Weighted clusters for the spin-1/2 XXZ model on a six-coordinated hexagonal net, J = (−1, −0.3), Δ = −2

Spins 1/2 sit on an infinite six-coordinated hexagonal net. Its 3D cell has three sites (A1 to A3), and A1(0,0,1) is A1 shifted by (0,0,1) cells. Each cell's nine bonds form two symmetry classes:
class 1, J₁ = −1: A1–A1(0,0,1), A2–A2(0,0,1), A3–A3(0,0,1) (making chains)
class 2, J₂ = −0.3: A1–A2, A1–A2(−1,0,0), A1–A3(0,0,−2), A1–A3(0,1,−2), A2–A3, A2–A3(1,1,0) (making separate nets)
H = Σ J (SˣᵢSˣⱼ + SʸᵢSʸⱼ + Δ SᶻᵢSᶻⱼ) counts each bond once, with Δ = −2 and ħ = 1. Bound the ground-state energy per site, e.

Bounds are rounded outwards (lower ones down, upper ones up). Unless stated otherwise, gaps and percentages come from the printed numbers.

Let t₁, t₂ be the means of ⟨SˣSˣ + SʸSʸ⟩ over each class and z₁, z₂ those of ⟨SᶻSᶻ⟩ over each class. Then e = −t₁ − 0.6 t₂ + 2z₁ + 1.2 z₂. One bond splits by its total Sᶻ, with levels −1, 0, 0.5 in class 1; −0.3, 0, 0.15 in class 2. Term by term, e ≥ −1 − 2 × 0.3 = −1.6000.

Any state bounds e from above. These repeat a unit along the given cell vectors, perhaps with commuting or disjoint gates on top, so that interval arithmetic can evaluate them on the infinite lattice.
optimized unit | repeated by | e ≤
six unentangled spins | (1,0,0) (0,1,0) (0,0,2) | −0.6 + 10⁻⁶
six spins with 18 commuting gates exp(−iθSᶻSᶻ), one a bond, in local axes | (1,0,0) (0,1,0) (0,0,2) | −0.6916
one 12-site and one 6-site cluster | (1,1,−2) (1,0,2) (0,1,2) | −0.6801
one 12-site and one 6-site cluster joined by three 4-site and one 3-site gate | (1,1,−2) (1,0,2) (0,1,2) | −0.6953

For Anderson's cluster bound, spread one cell's total couplings, −3 for t₁, −1.8 for t₂, 6 for z₁ and 3.6 for z₂, over the matching terms in a cluster, to make an operator W. Averaged over its symmetry copies, ⟨W⟩ = 3e in the ground state, so e ≥ λ/3 for its lowest eigenvalue λ. The weights can be tuned, and other terms added with weights that cancel over equivalent places, since neither changes that average. These are six of 50 clusters tried with tuned weights, each the best trade-off of bound and simplicity in its size range, except V, picked as a weaker contrast:
I, a pentagon: A1, A2, A3, A3(0,0,−1), A3(0,0,−2)
II, a square with four of its 16 neighbours: A1, A2, A2(0,0,1), A1(0,0,1), A3, A3(0,0,−1), A2(0,0,−1), A1(0,0,2)
III, a square with six of its 16 neighbours: A1, A2, A2(0,0,1), A1(0,0,1), A3, A3(0,0,−1), A2(0,0,−1), A1(0,0,2), A3(0,0,1), A3(0,0,−2)
IV, a pentagon with six of its 18 neighbours: A1, A2, A3, A3(0,0,−1), A3(0,0,−2), A1(0,0,1), A2(0,0,−1), A1(0,0,−1), A2(0,0,1), A3(0,0,1), A3(0,0,−3)
V, a class-1 bond with six of its ten neighbours and four further sites: A1, A1(0,0,1), A1(0,0,−1), A1(0,0,2), A2, A2(−1,0,0), A3(0,0,−1), A3(0,1,−1), A3, A2(0,0,−1), A3(0,1,0), A2(−1,0,−1)
VI, a square with ten of its 16 neighbours: A1, A2, A2(0,0,1), A1(0,0,1), A3, A3(0,0,−1), A2(0,0,−1), A1(0,0,2), A3(0,0,1), A3(0,0,−2), A1(0,0,−1), A2(0,0,2), A3(1,1,0), A3(0,1,−1)

The table has certified lower bounds on e, with the number of free weights in brackets. The gap is from a row's best bound to the best trial state's energy, relative to that energy's magnitude, 0.6953.
cluster | sites | bonds by class | equal weights | tuned weights | added pair terms | added four-site terms | gap | seconds
I | 5 | 2+3 | −0.9412 | −0.9204 (2) | none free | none free | 32% | 0.1
II | 8 | 5+6 | −0.8424 | −0.7964 (8) | −0.7889 (18) | not run | 13% | 0.5
III | 10 | 7+8 | −0.8273 | −0.7824 (12) | −0.7762 (32) | not run | 12% | 1
IV | 11 | 8+9 | −0.8180 | −0.7766 (14) | −0.7676 (38) | not run | 10% | 2
V | 12 | 7+12 | −0.9507 | −0.7921 (8) | −0.7805 (18) | not run | 12% | 4
VI | 14 | 9+12 | −0.8239 | −0.7704 (18) | −0.7616 (60) | not run | 9.5% | 51
On VI, tuned weights close 42% of the gap from −0.8239 and added pair terms 6.8%. The 11 sites of IV beat the 12 of V by 0.0129.

Number the sites of IV from 1 to 11. Each row's terms share its weight evenly.
for | terms | equal weight | mean in a ground state of that W | tuned weight
t₁ | 1–6, 2–7 | −0.75 | 0.259 | −0.32
t₁ | 1–8, 2–9 | −0.75 | 0.251 | −0.58
t₁ | 3–4, 4–5 | −0.75 | 0.206 | −1.55
t₁ | 3–10, 5–11 | −0.75 | 0.340 | −0.55
t₂ | 1–2 | −0.2 | 0.097 | −0.26
t₂ | 1–5, 2–3 | −0.4 | 0.103 | −0.8
t₂ | 4–6, 4–7 | −0.4 | 0.151 | −0.93
t₂ | 6–9, 7–8 | −0.4 | 0.182 | 0.04
t₂ | 8–11, 9–10 | −0.4 | 0.169 | 0.15
z₁ | 1–6, 2–7 | 1.5 | −0.184 | 1.28
z₁ | 1–8, 2–9 | 1.5 | −0.185 | 0.34
z₁ | 3–4, 4–5 | 1.5 | −0.129 | 3.44
z₁ | 3–10, 5–11 | 1.5 | −0.202 | 0.94
z₂ | 1–2 | 0.4 | −0.105 | 0.61
z₂ | 1–5, 2–3 | 0.8 | −0.093 | 0.79
z₂ | 4–6, 4–7 | 0.8 | −0.052 | 1.15
z₂ | 6–9, 7–8 | 0.8 | −0.125 | 0.55
z₂ | 8–11, 9–10 | 0.8 | −0.116 | 0.5
Equal weights let z₁ be −0.202 on 3–10 but −0.129 on the equivalent 3–4. Tuning gives these two terms the weights 0.47 and 1.7, and both means become −0.176 in a mixture of the tuned W's lowest states. For total Sᶻ = 1/2, 3/2, 5/2, 7/2, 9/2, W's lowest levels are −2.3300, −2.1222, −1.7713, −1.2860, −0.1925, and no other sector goes below the least of them. With these rounded weights, interval Cholesky factorization proves W ≥ −2.3300, so e ≥ −0.7767. The table's −0.7766 comes from a separate certificate, with the weights tuned to seven decimals.

That optimum still tells apart operators that the lattice makes equivalent. Added terms equalize the sets (a), (b) and (c) in turn, each the best of up to four tried, using seven of the 24 further free weights.
set | added terms | mean just before its turn | weight
(a) | Sᶻ₃Sᶻ₅ | 0.124 | −0.28
(a) | Sᶻ₄Sᶻ₁₀, Sᶻ₄Sᶻ₁₁ | 0.122 | −1.14
(a) | Sᶻ₇Sᶻ₉, Sᶻ₆Sᶻ₈ | 0.135 | 1.42
(b) | SˣSˣ + SʸSʸ on 1–9, 2–8 | 0.085 | −0.25
(b) | SˣSˣ + SʸSʸ on 1–11, 2–10 | 0.084 | −0.2
(b) | SˣSˣ + SʸSʸ on 3–7, 5–6 | 0.106 | 0.45
(c) | SˣSˣ + SʸSʸ on 1–3, 2–5 | 0.066 | −0.1
(c) | SˣSˣ + SʸSʸ on 4–8, 4–9 | 0.063 | −0.1
(c) | SˣSˣ + SʸSʸ on 6–7 | 0.087 | 0.03
(c) | SˣSˣ + SʸSʸ on 6–10, 7–11 | 0.106 | 0.17
The 18 earlier weights are now −0.42, −0.28, −1.58, −0.72, −0.49, −0.8, −0.8, 0.14, 0.15, 1.99, 2.21, 1.93, −0.13, 0.57, 1.2, 0.84, 0.51, 0.48. With this rounding, W ≥ −2.3103, so e ≥ −0.7701, a gain of 0.0066. With unrounded weights, the three steps bring 53%, 26% and 21% of the gain. The table's −0.7676 comes from a separate certificate, with all 38 free weights tuned to seven decimals.

The best lower bound is the table's entry for VI with added pair terms, whose certificate isn't printed. So −0.7616 ≤ e ≤ −0.6953, which is 0.0953 to 0.1616 below the unentangled state's −0.6. Diagonalizing 12 sites with periods (1,1,−2) (1,0,1) (0,1,1) gives an uncertified −0.7455.
uncertified mean | optimum of cluster VI | best trial state | difference × coefficient in e
t₁ | 0.2445 | 0.1711 | 0.0734
t₂ | 0.0748 | 0.0072 | 0.0406
z₁ | −0.1944 | −0.2166 | −0.0444
z₂ | −0.0695 | −0.0723 | −0.0034
The last column adds up to 0.0662, which differs from cluster VI's gap of 0.0663 owing to rounding.

Retuning cluster IV, without added terms, at other values of Δ gives these bounds, beside its uncertified means:
Δ | e ≥ | t₁ | t₂ | z₁ | z₂
−3.5 | −1.1542 | 0.17 | 0.07 | −0.21 | −0.09
−3 | −1.0220 | 0.19 | 0.09 | −0.21 | −0.09
−2.5 | −0.8952 | 0.21 | 0.11 | −0.19 | −0.09
−1.5 | −0.6706 | 0.27 | 0.18 | −0.15 | −0.08
−1 | −0.5828 | 0.29 | 0.22 | −0.12 | −0.06
0 | −0.4627 | 0.30 | 0.27 | −0.07 | −0.04
Used as a trial state at another Δ, the original ground state has energy e + (−z₁ − 0.6 z₂)(Δ + 2), which can't be below that row's bound. Since e ≤ −0.6953, Δ = 0 gives z₁ + 0.6 z₂ ≤ (−0.4627 + 0.6953)/(−2) ≤ −0.116 and Δ = −3.5 gives z₁ + 0.6 z₂ ≥ (−1.1542 + 0.6953)/1.5 ≥ −0.306.